Grand potential of free fermions on the square–octagon lattice at T = 1

The infinite square–octagon lattice has sites A, B, C and D in each cell (r₁,r₂). The bonds are A–B, A–C, A–D(0,−1), B–C(−1,0), B–D, C–D and their translates, where a bare letter means cell 0. Spinless fermions hop with the one-particle matrix h, whose elements are −1 on every bond, with site energies 1 on A and −1 on B, C, D measured from the chemical potential. With Boltzmann's constant 1, bound W = −1/4 − T ln 2 − Ω, where Ω is the grand potential per site.

Bounds are rounded outwards (lower ones down, upper ones up), and the gaps between them come from the printed numbers.

Over h's eigenvalues ε, Ω = ⟨ε⟩/2 − T⟨ln 2cosh(ε/2T)⟩. So W is the mean of g(x) = ln cosh((1/2)√x) over the spectrum of x = h². As a sum of T ln(1 + x/ν²) over Matsubara frequencies ν, g has derivatives of alternating sign. The largest absolute row sum of h is 4, so x ≤ 16.

Summing the squares in a row of hᵏ gives the diagonal of h²ᵏ.
At A, h²: 4×1² = 4; h⁴: 4² + 2² + 4×1² = 24; h⁶: 2×7² + 6² + 4² + 3×2² + 10×1² = 172; h⁸: 24² + 18² + 4×10² + 2×6² + 4² + 11×2² + 4×1² = 1436.
At B and C, h²: 4×1² = 4; h⁴: 4² + 3×2² + 4×1² = 32; h⁶: 9² + 2×8² + 7² + 4² + 3² + 2×2² + 9×1² = 300; h⁸: 32² + 2×22² + 20² + 14² + 3×10² + 3×6² + 13×2² + 4×1² = 3052.
At D, h²: 4×1² = 4; h⁴: 4² + 3×2² + 4×1² = 32; h⁶: 2×9² + 8² + 6² + 2×3² + 3×2² + 8×1² = 300; h⁸: 32² + 2×22² + 18² + 2×14² + 2×10² + 5×4² + 11×2² + 4×1² = 3036.

For k = 0, 1, …, the moments mₖ = ⟨xᵏ⟩ begin 1, 4, 30, 268, 2644, 27784, 304584, 3440000. The means of (16 − x)xᵏ begin 12, 34, 212, 1644, 14520, 139960.

A Gauss, Radau or Lobatto rule replaces the spectrum by a few weighted nodes with the same moments up to order K, fixing none, one or both ends of x's range as nodes. The others are the roots of a polynomial that is orthogonal under the weight which vanishes at those ends. The rule integrates a Hermite interpolant of g, whose remainder has one sign, so rules with a node at 0 give lower bounds and the others upper bounds.
K = 1: Lobatto gives (3/4) g(0) + (1/4) g(16), so W ≥ 0.331.
   Gauss gives g(4), so W ≤ 0.434.
K = 2: Radau gives (7/15) g(0) + (8/15) g(15/2), so W ≥ 0.394.
   Radau gives (72/79) g(17/6) + (7/79) g(16) ≈ 0.29062 + 0.11741, so W ≤ 0.409.
K = 3: Lobatto gives (347/848) g(0) + 0.5584 g(106/17) + (43/1328) g(16) ≈ 0 + 0.3543 + 0.0429, so W ≥ 0.3972.
   Gauss, from the roots of 7x² − 74x + 86, gives 0.6625 g((37 − √767)/7) + 0.33751 g((37 + √767)/7) ≈ 0.1045 + 0.2949, so W ≤ 0.3994.
K = 4: Radau, from the roots of 43x² − 634x + 1874, gives (314/937) g(0) + 0.46983458 g(4.09088) + 0.19505336 g(10.65331) ≈ 0 + 0.2078598 + 0.1904399, so W ≥ 0.39829.
   Radau, from the roots of 347x² − 3130x + 2738, gives 0.589357 g(0.981575) + 0.39551 g(8.0386) + 0.015136 g(16) ≈ 0.06953 + 0.30910 + 0.02006, so W ≤ 0.39869.
K = 5: Lobatto, from the roots of 1369x² − 18144x + 46938, gives 0.3150 g(0) + 0.435453 g(3.52395) + 0.2434948 g(9.729520) + 0.006025 g(16) ≈ 0 + 0.168887 + 0.221508 + 0.007983, so W ≥ 0.398378.
   Gauss, from the roots of 157x³ − 2735x² + 11284x − 5162, gives 0.467066 g(0.521377) + 0.395780 g(5.56294) + 0.13715355 g(11.336063) ≈ 0.0298005 + 0.2281647 + 0.1404755, so W ≤ 0.398441.
K = 6: Radau, from the roots of 2581x³ − 54614x² + 327814x − 505508, gives 0.2789 g(0) + 0.328972 g(2.37885) + 0.2922724 g(6.971880) + 0.09989910 g(11.80929) ≈ 0 + 0.0894306 + 0.2034128 + 0.1055690, so W ≥ 0.398412.
   Radau, from the roots of 59147x³ − 952474x² + 3548474x − 1330108, gives 0.4366748 g(0.4212176) + 0.38973165 g(4.9959655) + 0.17097721 g(10.686322) + 0.00261634 g(16) ≈ 0.0225993 + 0.2050246 + 0.1673335 + 0.0034667, so W ≤ 0.398425.

Gaps are relative to the last row's midpoint, W ≈ 0.398.
K | W ≥ | W ≤ | gap/W
6 | 0.398412 | 0.398425 | 0.0033%
7 | 0.3984152 | 0.3984175 | 0.00058%
8 | 0.39841651 | 0.39841692 | 0.00010%
9 | 0.398416611 | 0.398416689 | 2.0×10⁻⁵%
These rules and 20 exact moments took 0.1 s. The high-temperature series begins 1/2 − 5/32 + 67/720 − 11237/161280 ≈ 0.3671. At K = 8, knowing only x ≤ 32 gives W ≤ 0.39841713, and having no ceiling W ≤ 0.39841744, which multiply the gap by 1.5 and 2.3.

Now reverse the hopping's sign on the A–B bonds.
At A, h²: 4×1² = 4; h⁴: 4² + 4×1² = 20; h⁶: 6² + 2×5² + 4² + 10×1² = 112.
At B and C, h²: 4×1² = 4; h⁴: 4² + 2×2² + 4×1² = 28; h⁶: 2×8² + 7² + 5² + 3² + 2² + 9×1² = 224.
At D, h²: 4×1² = 4; h⁴: 4² + 2×2² + 4×1² = 28; h⁶: 8² + 2×7² + 6² + 2×3² + 8×1² = 224.
The moments become 1, 4, 26, 196, 1604, 13784, …, first differing at m₂. With the same K for both models, it takes K = 3 to prove that this lowers Ω, by W ≥ 0.4063 against the old bound, W ≤ 0.3994.